N-representability conditions beyond T1 and T2: 7 electrons in 6 orbitals of MnAl⁻ at 2.05 Å

MnAl⁻, with its nuclei 2.05 Å apart along z. We keep 7 electrons in 6 localized ROHF/def2-SVP orbitals of the doublet, and freeze the other 32. Filled in the mean field: 1 = s(Al), 2 = dπ(Mn), 3 = σ(Mn–Al). Half filled: 4 = p(Al). Empty: 5 = p′(Al), 6 = σ*(Mn–Al).

H = Σ h_pq E_pq + ½ Σ (pq|rs)(E_pq E_rs − δ_qr E_ps), where E_pq = a_p†a_q + b_p†b_q, and a and b annihilate up and down electrons. Our bounds are for this finite model, defined by these rounded integrals, with h_pq = h_qp, (pq|rs) = (qp|rs) = (rs|pq) and all others zero. All energies are in millihartree.
h11 = −1569, h22 = −2231, h33 = −1689, h44 = −1478, h55 = −1481, h66 = −1443, h13 = −237, h16 = 165, h25 = 177, h36 = 110
(11|11) = 323, (11|22) = 218, (11|33) = 205, (11|44) = 271, (11|55) = 288, (11|66) = 263, (22|22) = 690, (22|33) = 347, (22|44) = 252, (22|55) = 284, (22|66) = 301, (33|33) = 268, (33|44) = 224, (33|55) = 225, (33|66) = 245, (44|44) = 281, (44|55) = 258, (44|66) = 244, (55|55) = 300, (55|66) = 254, (66|66) = 268
(12|12) = 6, (13|13) = 18, (14|14) = 47, (15|15) = 54, (16|16) = 49, (23|23) = 16, (24|24) = 3, (25|25) = 57, (26|26) = 9, (34|34) = 20, (35|35) = 12, (36|36) = 55, (45|45) = 14, (46|46) = 13, (56|56) = 12
(11|13) = 23, (11|16) = 23, (11|25) = 24, (11|36) = −62, (22|13) = 32, (22|16) = −59, (22|25) = −141, (22|36) = 21, (33|13) = 26, (33|16) = −43, (33|25) = −33, (33|36) = −5, (44|13) = 33, (44|16) = −14, (44|25) = 7, (44|36) = −49, (55|13) = 30, (55|16) = −7, (55|25) = 7, (55|36) = −47, (66|13) = 23, (66|16) = −11, (66|25) = −13, (66|36) = −31
(12|15) = 15, (12|23) = 6, (12|26) = −5, (12|35) = 7, (12|56) = −4, (13|16) = −18, (13|25) = 5, (13|36) = −21, (14|34) = 20, (14|46) = −9, (15|23) = 11, (15|26) = −8, (15|35) = 14, (15|56) = −5, (16|25) = 10, (16|36) = −5, (23|26) = −3, (23|35) = 6, (23|56) = −8, (24|45) = 5, (25|36) = −30, (26|35) = −8, (26|56) = 4, (34|46) = −12, (35|56) = −7

We want a narrow window on the energy E of the lowest doublet. What should we reach for if even the three-index conditions T1 and T2 aren't enough? The variational 2-RDM (two-electron reduced density matrix) lower bound, or bootstrap, is a semidefinite program. Its unknowns are the one- and two-body moments (expectation values), and it minimizes ⟨H⟩ under conditions that the true state meets. The moments that it finds, the minimizer, need not be those of any state. They can be taken real, and averaged over spin rotations and the changes of orbitals' signs that leave H unchanged. For an open shell, averaging over rotations makes the program smaller but the bound weaker. We start with the sum rules ⟨N⟩ = 7, ⟨E_pq N⟩ = 7⟨E_pq⟩ and ⟨S²⟩ = ¾, and with ⟨O†O⟩ ≥ 0 for every O that removes two electrons (the P condition), adds two (Q) or moves one (G). Once we have added the three-index conditions, we set a target for the gap. At each step we try several further conditions, and keep the cheapest that meets the target, or else the cheapest that gains at least three quarters as much as the best.

For orbital 1, say, S1 is its spin, and z1 and s1 project on zero and single occupation. A configuration lists the number of electrons in each orbital. The upper bound comes from a trial state, here the lowest doublet eigenvector, at −6782.822. Its main configurations, with their weights rounded down, are 222100 91.9%, 212110 1.5%, 211111 1.1%, 022120 1.1%, 202120 0.90%, 220102 0.83%. Numbers are computed in floating point unless they are called proved. Proved bounds are rounded outwards. Unproved energies and gains can be off by 1 in their last digit, as we round them so that they add up. Working uses the printed numbers, an expectation value given without working uses the unrounded moments, and a 0 may be a small number rounded.

P, Q and G give −6790.829, which leaves a gap of 8.007. We show a few of the moments, rounded, in units of 10⁻⁴. We mostly pick ones that differ a lot from the trial state's, or that a test below depends on.
moment | meaning | trial state | minimizer
z1 | s(Al) empty | 193 | 360
S1·S4 | spin correlation of s(Al) and p(Al) | −12 | 170
S1·S5 | spin correlation of s(Al) and p′(Al) | −20 | 13
S2·S4 | spin correlation of dπ(Mn) and p(Al) | −101 | −356
S4·S5 | spin correlation of p(Al) and p′(Al) | 61 | 240
E51² | a pair from s(Al) to p′(Al) | −2076 | −2724
E61² | a pair from s(Al) to σ*(Mn–Al) | −1686 | −2319
Against the trial state, the minimizer changes the terms of H that move no electrons by +10.50. Among the others, it saves most on moving a pair from s(Al) to p′(Al) (−3.50), then a pair from s(Al) to σ*(Mn–Al) (−3.10), then an electron from σ(Mn–Al) to σ*(Mn–Al) (−2.87).

Erdahl's T1 condition is ⟨O†O + OO†⟩ ≥ 0 for any sum O of products of three annihilators. The three-body terms cancel. T2 is like T1, but for products of a creator followed by two annihilators. The negative eigenvalues of the whole T1 matrix, over spin orbitals, add up to −3170 in those units, with most weight on products of the orbitals 156 (12%), 145 (11%), 136 (10%) and 245 (7%). Those of T2 add up to −14892, led by 5†16 (3%), 1†14 (3%), 2†16 (3%) and 5†45 (3%).

To find the numbered tests, we scan thousands of simple inequalities at the minimizer, and pick a few that it breaks, favouring short ones with a large estimated gain. For contrast, we sometimes add one that it meets.

(1) W = S1·S6 − S1·S4 vanishes unless s(Al) has an unpaired electron. If only orbital 6 has one too, W ≥ −¾, and if only 4 has, W ≥ −¼. If both have, W is 0 in the quartet and ±½√3 in the doublets. So, rounding down, W ≥ −⅞ s1.
⟨⅞ s1 + S1·S6 − S1·S4⟩ = ⅞(96) + (−70) − 170 = −156, which is impossible. The trial state gives 52.

(2) While s(Al) holds one electron, the other orbitals have spin 0 or 1, to make ½ in all. Then S1·S = ½(S² + S1² − (S − S1)²) is ¾ or −¼. So S1·S ≤ ¾ s1.
⟨S1·S⟩ = ⟨¾ s1 + S1·S2 + S1·S3 + S1·S4 + S1·S5 + S1·S6⟩ = ¾(96) + (−26) + 9 + 170 + 13 + (−70) = 168
⟨¾ s1 − S1·S⟩ = ¾(96) − 168 = −96, which is impossible. The trial state gives 97.

T2′ extends T2 by letting each of its two squares add its own single annihilators, on any of the same orbitals, to O.
Adding all of T1, which costs 2695, leaves 4.347. Adding all of T2′ as well, which costs 30201, leaves 0.506.

Step 1. Together they give −6783.328, which leaves a gap of 0.506. We set a target of 0.02.
moment | meaning | trial state | minimizer
S2·S4 | spin correlation of dπ(Mn) and p(Al) | −101 | −139
S3·S4 | spin correlation of σ(Mn–Al) and p(Al) | −9 | −31
S4·S6 | spin correlation of p(Al) and σ*(Mn–Al) | −13 | −2
E31 | an electron from s(Al) to σ(Mn–Al) | 178 | 190
E52 | an electron from dπ(Mn) to p′(Al) | 1294 | 1311
Against the trial state, the minimizer changes the terms of H that move no electrons by +1.42. Among the others, it saves most on moving an electron from s(Al) to σ(Mn–Al) (−0.38), then an electron from dπ(Mn) to p′(Al) (−0.24), then a pair from s(Al) to σ*(Mn–Al) (−0.23).

(3) While dπ(Mn) holds one electron, the other orbitals have spin 0 or 1, to make ½ in all. Then S2·S = ½(S² + S2² − (S − S2)²) is ¾ or −¼. So S2·S ≥ −¼ s2.
⟨S2·S⟩ = ⟨¾ s2 + S1·S2 + S2·S3 + S2·S4 + S2·S5 + S2·S6⟩ = ¾(375) + 14 + (−31) + (−139) + (−217) + 4 ≈ −88
⟨¼ s2 + S2·S⟩ = ¼(375) + (−88) = 5.75, so it holds. The trial state gives 28.5.

We can ask that a few orbitals have a positive reduced density matrix, with only the electron numbers and spins that the other orbitals can complete. Its higher moments are new unknowns, shared with any other condition on those orbitals. Three-positivity is ⟨O†O⟩ ≥ 0 for every O with terms of degree one and three, with the three-body moments as new unknowns.
A condition's cost is its number of Lagrange multipliers: one for an equation or inequality, and r(r + 1)/2 for each spin block with r rows, which makes 2034 for P, Q and G. Its least eigenvalue is that of its matrix at the current minimizer, in the moments' units, with a row for each distinct product of operators. Its gain is the rise in the bound when we add it and solve again. A density matrix has a row for each allowed state. Higher moments are chosen to make the least eigenvalue as large as possible, even where kept conditions share them.
To search for good orbitals for a type and size of condition, we find its least eigenvalue on up to 20 sets, and try those where it is lowest. Other candidates may just take the orbitals of a numbered test.
condition | cost | least eigenvalue | gain
density matrix of {1,2,5} | 104 | −0.18 | 0.009
density matrix of {1,2,5,6} | 846 | −0.11 | 0.049
density matrix of {1,3,4,6} | 846 | −0.14 | 0.045
density matrix of {1,3,5,6} | 846 | −0.09 | 0.042
density matrices of all triples | 2080 | −0.18 | 0.016
three-positivity on {1,2,3,5} | 5732 | −2.3 | 0.014
three-positivity on {1,2,3,4,5} | 21330 | −2.5 | 0.020
three-positivity on {1,2,3,5,6} | 21330 | −5.2 | 0.355
We keep three-positivity on {1,2,3,5,6}, and the gap falls to 0.151.

Step 2. The unit is now 10⁻⁵.
moment | meaning | trial state | minimizer
s4 | p(Al) singly occupied | 100000 | 99876
S3·S4 | spin correlation of σ(Mn–Al) and p(Al) | −92 | −221
S4·S6 | spin correlation of p(Al) and σ*(Mn–Al) | −134 | −55
E31 | an electron from s(Al) to σ(Mn–Al) | 1784 | 1834
E51² | a pair from s(Al) to p′(Al) | −20756 | −21002

The Brillouin conditions are ⟨[H, E_pq]⟩ = 0, which holds in any eigenstate.
condition | cost | least eigenvalue | gain
Brillouin conditions | 15 | – | 0.000
density matrix of {2,5,6} | 104 | 0.04 | 0.000
density matrix of {1,2,5,6} | 846 | −0.03 | 0.018
density matrix of {1,3,4,6} | 846 | −0.40 | 0.027
density matrix of {1,3,5,6} | 846 | −0.05 | 0.015
density matrix of {1,4,5,6} | 846 | −0.05 | 0.007
three-positivity on {1,2,5,6} | 5732 | 0.20 | 0.000
three-positivity on {1,3,4,5,6} | 21330 | −7.3 | 0.040
three-positivity on {2,3,4,5,6} | 21330 | −16 | 0.033
We keep three-positivity on {1,3,4,5,6}, and the gap falls to 0.111.

Step 3.
moment | meaning | trial state | minimizer
s4 | p(Al) singly occupied | 100000 | 99928
S2·S4 | spin correlation of dπ(Mn) and p(Al) | −1005 | −1140
S4·S5 | spin correlation of p(Al) and p′(Al) | 605 | 671
E31 | an electron from s(Al) to σ(Mn–Al) | 1784 | 1805
E61 | an electron from s(Al) to σ*(Mn–Al) | −5588 | −5543

condition | cost | least eigenvalue | gain
density matrix of {2,5,6} | 104 | 0.04 | 0.000
density matrix of {1,2,5,6} | 846 | 0 | 0.012
density matrix of {1,3,4,6} | 846 | −0.02 | 0.027
density matrix of {1,3,5,6} | 846 | −0.02 | 0.012
three-positivity on {1,2,5,6} | 5732 | 0.20 | 0.000
three-positivity on {1,2,3,4,5} | 21330 | −2.7 | 0.011
three-positivity on {2,3,4,5,6} | 21330 | −8.0 | 0.019
We keep the density matrix of {1,3,4,6}, and the gap falls to 0.084.

Step 4.
moment | meaning | trial state | minimizer
s4 | p(Al) singly occupied | 100000 | 99944
S2·S4 | spin correlation of dπ(Mn) and p(Al) | −1005 | −1117
S4·S5 | spin correlation of p(Al) and p′(Al) | 605 | 665
E31 | an electron from s(Al) to σ(Mn–Al) | 1784 | 1800
E61 | an electron from s(Al) to σ*(Mn–Al) | −5588 | −5550
Against the trial state, the minimizer changes the terms of H that move no electrons by +0.211. Among the others, it saves most on moving an electron from s(Al) to σ(Mn–Al) (−0.050), then an electron from s(Al) to σ*(Mn–Al) (−0.045), then two electrons from dπ(Mn) and σ(Mn–Al) to p′(Al) and σ*(Mn–Al) (−0.037).

condition | cost | least eigenvalue | gain
density matrix of {2,5,6} | 104 | 0.04 | 0.000
density matrix of {1,2,5,6} | 846 | 0.01 | 0.009
density matrix of {2,3,5,6} | 846 | 0.01 | 0.004
density matrix of {2,4,5,6} | 846 | 0.01 | 0.006
three-positivity on {1,2,5,6} | 5732 | 0.19 | 0.000
three-positivity on {1,2,3,4,5} | 21330 | −1.6 | 0.009
three-positivity on {2,3,4,5,6} | 21330 | −6.0 | 0.017
We keep three-positivity on {2,3,4,5,6}, and the gap falls to 0.067.

We stop here, at our limit of four steps.

These four additions cost 64836, and fall short of the target. Leaving out each addition in turn would lose 0.297, 0.021, 0.025 and 0.017. With our additions but without T2′, the gap would be 0.089. For the member of the multiplet with Sz = S, which S₊ annihilates, instead of the average over rotations, P, Q, G, T1 and T2′ alone would leave 0.127.

For the conditions that we kept, the Lagrange multipliers write H as a constant plus terms with nonnegative expectation values (a sum-of-squares certificate, too long to print). Rounding them and the trial state, checking in exact arithmetic and rounding the result outwards proves −6782.889 ≤ E ≤ −6782.821.
Evaluating the certificate in the trial state shows where the remaining gap is, rounded so as to add up: 0.017 in all of T2′, 0.016 in three-positivity on {1,2,3,5,6}, 0.010 in three-positivity on {1,3,4,5,6}, 0.015 in the density matrix of {1,3,4,6} and 0.009 in three-positivity on {2,3,4,5,6}. The other conditions have under 0.001 each.